Quantum bond vibrations in a C₁₈H₁₂⁻ skeleton with two five-membered rings, one six-membered ring and one eight-membered ring

In a Su–Schrieffer–Heeger model without Coulomb terms, 19 π electrons in all, each of spin ½, move on 18 carbon atoms, bonded along 1–2–3–4–5–6–7–8–9–10–11–7, 1–8, 5–15–16–17–18–14–15, 6–12–13–14. The one-electron matrix h has −t on each of the 21 bonds, and each t is the coordinate of its own untruncated oscillator, with the potential (t − 1)²/κ and the quantum ω. In units of an unstrained bond's hopping, κ = 0.8 and ω = 0.1. Enclose the ground energy E, counted from the free oscillators' zero-point energy.

Bounds are rounded outwards (lower ones down, upper ones up), and both terms of a bond's energy are rounded so as to lower it. The tables' gaps come from the printed numbers.

At t = 1, det(x + h) = x(x − 1)(x² − 3)(x¹⁴ + x¹³ − 17x¹² − 17x¹¹ + 109x¹⁰ + 105x⁹ − 335x⁸ − 291x⁷ + 527x⁶ + 365x⁵ − 423x⁴ − 177x³ + 159x² + 17x − 16). The occupied Hückel levels are −2.491, −2.207, −1.732, −1.643, −1.325, −1.000, −0.829, −0.513, −0.459, 0, the last singly, which before rounding give −24.397. A Lewis structure that doubles 1–8, 2–3, 4–5, 6–12, 7–11, 9–10, 13–14, 15–16, at t = 1.8, gives E ≤ −8·2.8 = −22.4.

At any geometry the electrons' energy is at least −tr|X| + μ, with X = h − μ, and tr|X| ≤ tr(A + XA⁻¹X)/2 for every matrix A > 0. That is quadratic in the t's, so H lies above a set of softened harmonic oscillators. For μ = 0 and a diagonal A, each atom adds −A/2. A bond gains −ct², with c the mean of 1/A on its two atoms, and its ground energy is −c/(1 − κc) + (ω/2)(√(1 − κc) − 1).
A = 2.3, as in McClelland's bound, gives E ≥ −18·1.15 − 21(0.6667 + 0.0097) = −34.9044. Better, take A = 2.2 on the twelve atoms with two bonds and 2.6 on the six atoms with three bonds:
eight bonds of type 2–2: c = 5/11, 1 − κc = 7/11, energy −0.7143 − 0.0102
eight bonds of type 2–3: c = 60/143, 1 − κc = 95/143, energy −0.6316 − 0.0093
five bonds of type 3–3: c = 5/13, 1 − κc = 9/13, energy −0.5556 − 0.0084
So E ≥ −(12·2.2 + 6·2.6)/2 − 8·0.7245 − 8·0.6409 − 5·0.564 = −34.7432.

From above, relaxing the bonds to t = 1 + κp, with p the bond order, moves the levels to −3.58, −3.21, −2.59, −2.44, −1.98, −1.46, −1.23, −0.79, −0.69, −0.08, at an elastic cost of 5.815. From the unrounded levels, that determinant gives E ≤ −30.190, and mixing in states with one phonon and one electron–hole pair gives E ≤ −30.273 (30 ms). The tables give upper minus lower bound relative to the upper bound's gain over Hückel, here 5.876. The choice A = |X|, with μ at the Fermi level, makes the inequality exact at one geometry, but here μ lies on the half-filled level, so |X| is singular. The first two rows are worked above, and the last bound is a separate certificate with a full matrix A.
A | E ≥ | gap
a number | −34.9044 | 79%
by number of bonds | −34.7432 | 76%
optimized (30 ms) | −30.762 | 8.3%

The optimized A leaves frequencies of 0.30 to 0.83 times ω. Against the determinant it loses 0.572, 30% of that in the potential's minimum and 70% in zero-point energy, while the phonon admixture gains 0.083. Uncertified:
bonds | relaxed t | mean t in the lower bound
1–2, 3–4 | 1.60 | 1.60
1–8, 4–5 | 1.38 | 1.38
2–3 | 1.40 | 1.40
5–6, 13–14 | 1.43 | 1.43
5–15 | 1.41 | 1.41
6–7 | 1.33 | 1.32
6–12 | 1.47 | 1.46
7–8 | 1.36 | 1.36
7–11 | 1.52 | 1.51
8–9 | 1.49 | 1.47
9–10, 17–18 | 1.53 | 1.52
10–11 | 1.49 | 1.49
12–13 | 1.57 | 1.57
14–15 | 1.39 | 1.38
14–18 | 1.45 | 1.44
15–16 | 1.46 | 1.45
16–17 | 1.52 | 1.52

one change | range of relaxed t | E ≥, optimized A | E ≤ | gap
ω = 0.03 | as above | −30.462 | −30.216 | 4.2%
ω = 0.3 | as above | −31.479 | −30.412 | 18%
ω = 0.5 | as above | −32.110 | −30.526 | 26%
ω = 1 | as above | −33.522 | −30.749 | 44%
κ = 0.1 | 1.04 to 1.07 | −25.243 | −25.133 | 15%
κ = 0.2 | 1.08 to 1.14 | −26.044 | −25.868 | 12%
κ = 0.3 | 1.13 to 1.22 | −26.837 | −26.603 | 11%
κ = 1.2 | 1.50 to 1.95 | −33.909 | −33.212 | 7.9%
κ = 1.5 | 1.57 to 2.27 | −36.297 | −35.426 | 7.9%